Bounds on the magnetization of the Kondo–Heisenberg model on the two-leg ladder at n = 1

Spin-½ electrons move on an infinite one-dimensional lattice with sites A and B in each cell. Each site i also has a localized spin ½, labelled i′. Each cell's bonds, with the far end's cell offset in brackets, are of two types:
  α (legs): A–A(1), B–B(1)
  β (rungs): A–B
Each site has three bonds.

  H = Σ_bonds [−t T_ij + J′ S_i′·S_j′] + Σ_sites J_K S_i·S_i′,

with T_ij = Σ_σ (c†_iσ c_jσ + h.c.) and S_i the spin at i. Here t = 1, J′ = 1 and J_K = 3. There is n = 1 electron per site. Let m be twice the total Sᶻ per site, and e(m) the lowest energy per site at that m. How large can m be in a ground state, with and without a field term −b m?

Bounds are rounded outwards (lower ones down, upper ones up), the lines' intercepts down and trial values Φ up; a tiny safety margin can shift even round values. Percentages come from the printed numbers, and the percentage of saturation is rounded up.

Lower bounds come from Anderson's argument. In a symmetry-averaged state equivalent terms have equal means, so one cell of H − 2bSᶻ has the same mean as any cluster operator h with the same total coefficient for each type of term. That mean is at least the lowest level of h over all particle numbers. All sites are equivalent. The coefficients are optimized on the sites A0 B0 A1, and then on A0 A1 B1 A2, there with T_ij and S_i·S_j allowed on further pairs, in 0.8 s a point. Sites are named by position, so B1 is site B of cell 1. Upper bounds are from matrix-product states of bond dimension up to 56. The gap between the two is given relative to the energy 0.518 that the lowest trial state gains over uncorrelated sites, filled at random so as to minimize just the on-site terms. These have energy −2.250.

At m = 1/2, with sites numbered from 1 as listed, the coefficients on three sites, at b = 1.24, round to
  h = −2 T_13 − T_12 + 4.2 S_1·S_1′ + 0.24 S_2·S_2′ + 1.56 S_3·S_3′ + 2 S_1′·S_3′ + S_1′·S_2′ − 3.52 Sᶻ_1 + 0.14 Sᶻ_2 − 1.58 Sᶻ_3 − 3.01 Sᶻ_1′ − 0.35 Sᶻ_2′ − 1.6 Sᶻ_3′.
With 0, 1, 2, … electrons the lowest levels are about −2.15, −5.89, −7.24, −7.340, −7.24, −5.89, −2.15. The proved minimum gives e ≥ [−7.3396 + 1.24]/2 ≥ −3.050. A separate certificate, not shown, has less rounded coefficients, and its own minimum over all particle numbers gives −3.049.

At m = 5/3, the coefficients on three sites, at b = 3.87, round to
  h = −2 T_13 − T_12 + 4.06 S_1·S_1′ − 0.04 S_2·S_2′ + 1.98 S_3·S_3′ + 2 S_1′·S_3′ + S_1′·S_2′ − 8.51 Sᶻ_1 − 1.82 Sᶻ_2 − 5.15 Sᶻ_3 − 9.41 Sᶻ_1′ − 0.94 Sᶻ_2′ − 5.13 Sᶻ_3′.
The levels are about −6.99, −11.90, −13.16, −13.232, −13.16, −11.90, −6.99. The proved minimum gives e ≥ [−13.2323 + 3.87 × 10/3]/2 ≥ −0.167. A separate certificate with less rounded coefficients gives −0.166.

The table's other lower bounds, including all those on 4 sites, come from separate certificates that are not shown. Unless stated otherwise, what follows uses the better lower bound in each row. Full polarization is m = 2. Each certificate holds at every m, as a line of slope b below e(m).
m | lower bound, 3 sites | lower bound, 4 sites | upper bound | gap | the better bound's line
0 | −3.449 | −2.917 | −2.768 | 29% | −2.917
1/2 | −3.049 | −2.625 | −2.322 | 58% | −3.145 + 1.039m
1 | −2.204 | −1.890 | −1.566 | 63% | −4.001 + 2.111m
4/3 | −1.457 | −1.165 | −0.869 | 57% | −4.073 + 2.181m
3/2 | −0.812 | −0.798 | −0.474 | 63% | −5.252 + 2.969m
5/3 | −0.166 | −0.157 | −0.034 | 24% | −6.564 + 3.844m
The fully polarized state is a single product state, with e(2) = 1.125 exactly.

Without a field, no line may lie above a trial energy at the ground state's m. Here the state with m = 0 reaches −2.768, so m ≤ (−2.768 + 3.145)/1.039 ≤ 0.37. That is 19% of saturation at most. By convexity and spin reversal e(0) is the minimum, so full polarization costs at least 1.125 + 2.768 = 3.893 and at most 1.125 + 2.917 = 4.042 per site. To beat the state with m = 5/3, saturation needs b ≥ (1.125 + 0.034)/(1/3) ≥ 3.477.

In a field, m minimizes e − bm. A line a + sm and a trial value Φ of e − bm then require a + (s − b)m ≤ Φ.
  At b = 0.8 the state with m = 0 reaches −2.768, so m ≤ (−2.768 + 4.001)/(2.111 − 0.8) ≤ 0.95.
  At b = 1.5 the state with m = 1/2 reaches −3.072, so m ≥ (−3.072 + 2.917)/(0 − 1.5) ≥ 0.10 and m ≤ (−3.072 + 4.073)/(2.181 − 1.5) ≤ 1.47.
  At b = 2.3 the state with m = 4/3 reaches −3.935, so m ≥ (−3.935 + 3.145)/(1.039 − 2.3) ≥ 0.62 and m ≤ (−3.935 + 6.564)/(3.844 − 2.3) ≤ 1.71.
  At b = 3.1 the state with m = 5/3 reaches −5.200, so m ≥ (−5.200 + 4.073)/(2.181 − 3.1) ≥ 1.22 and m ≤ (−5.200 + 6.564)/(3.844 − 3.1) ≤ 1.84.

Convexity also brackets the field that holds a given m between chords:
  m = 1/2: b ≥ (−2.625 + 2.768)/0.5 ≥ 0.28 and b ≤ (−0.869 + 2.625)/(5/6) ≤ 2.11
  m = 1: b ≥ (−1.890 + 2.768) ≥ 0.87 and b ≤ (−0.034 + 1.890)/(2/3) ≤ 2.79
  m = 4/3: b ≥ (−1.165 + 2.322)/(5/6) ≥ 1.38 and b ≤ (−0.034 + 1.165)/(1/3) ≤ 3.40
  m = 3/2: b ≥ (−0.798 + 1.566)/0.5 ≥ 1.53 and b ≤ (1.125 + 0.798)/0.5 ≤ 3.85
  m = 5/3: b ≥ (−0.157 + 0.869)/(1/3) ≥ 2.13 and b ≤ (1.125 + 0.157)/(1/3) ≤ 3.85